Lattice gas on a chain with the infinite-range repulsion 64(1/2)ʳ, altered at short range

Each site of an infinite chain holds at most one classical particle, and every pair at distance r costs V(r) = 64(1/2)ʳ, except that V(2) = 32. Bound the least energy per site, E₀, over all configurations of density θ = 1/5, 2/9, 6/11 or 4/7.

Bounds, including those on the terms of a sum, are rounded outwards (lower ones down, upper ones up). Gaps come from the printed bounds.

Number the particles along the chain. The distance from one to its k-th successor is an integer with mean k/θ. If a potential U is convex, Jensen's inequality says that it costs least when that distance takes only the two nearest integers. Summing over k gives Hubbard's lower bound.

Here V = 32, 32, 8, 4, 2, 1, … is not convex, as its second difference is −24 at r = 2. The greatest convex U below V differs from it in U(2) = 20.

Another bound treats distances below R exactly, by a linear program over the frequencies of R-site windows. The positive tail can be dropped, or kept as a convex potential by extending it linearly inwards. For R = 3 the extension is 16 and 12 at r = 1 and 2, which leaves 16 and 20 for the windows. Hubbard's bound on the convex part is then added to theirs.

At θ = 1/5, k = 1 costs at least U(5) = 2 per particle. Each further step in k adds 5 to the distances, and all those terms add at least 0.06451. The sum, times θ, gives E₀ ≥ 0.41290. Particles at ⌊k/θ⌋ repeat 10000 and have just these distances, at all of which U = V, so they are a ground state, and the same series, rounded up, gives E₀ ≤ 0.41291.

At θ = 2/9, k = 1 to 2 cost at least (U(4) + U(5))/2 = 3 and U(9) = 0.125 per particle. Each further 2 in k adds 9 to the distances, and all those terms add at least 0.00611. The sum, times θ, gives E₀ ≥ 0.69580. Particles at ⌊k/θ⌋ repeat 100010000 and have just these distances, at all of which U = V, so they are a ground state, and the same series, rounded up, gives E₀ ≤ 0.69581.

At θ = 6/11, k = 1 to 6 cost at least (U(1) + 5U(2))/6 = 22, (U(3) + 2U(4))/3 ≥ 5.33333, (U(5) + U(6))/2 = 1.5, (2U(7) + U(8))/3 ≥ 0.41666, (5U(9) + U(10))/6 ≥ 0.11458 and U(11) = 0.03125 per particle. Each further 6 in k adds 11 to the distances, and all those terms add at least 0.01273. The sum, times θ, gives E₀ ≥ 16.041. The most even pattern, 11010101010 repeated, has E ≤ 21.496. Repeating 11011001100 does better, with E ≤ 17.281. So Hubbard's bound leaves a gap of 7.2% of that energy. The table gives the lower bounds from windows, with their gaps.

R | tail dropped | tail kept
3 | 11.636 (33%) | 17.131 (0.87%)
6 | 16.727 (3.2%) | 17.268 (0.075%)
8 | 17.136 (0.84%) | 17.268 (0.075%)
10 | 17.238 (0.25%) | 17.279 (0.012%)

So 17.279 ≤ E₀ ≤ 17.281.

At θ = 4/7, k = 1 to 4 cost at least (U(1) + 3U(2))/4 = 23, (U(3) + U(4))/2 = 6, (3U(5) + U(6))/4 = 1.75 and U(7) = 0.5 per particle. Each further 4 in k adds 7 to the distances, and all those terms add at least 0.222. The sum, times θ, gives E₀ ≥ 17.984. The most even pattern, 1101010 repeated, has E ≤ 23.128. Repeating 1101100 does better, with E ≤ 19.852. So Hubbard's bound leaves a gap of 9.4%.

R | tail dropped | tail kept
3 | 13.714 (31%) | 19.698 (0.78%)
6 | 19.142 (3.6%) | 19.841 (0.055%)
8 | 19.714 (0.70%) | 19.841 (0.055%)
10 | 19.803 (0.25%) | 19.850 (0.010%)

So 19.850 ≤ E₀ ≤ 19.852.

The linear programs took 0.4 s.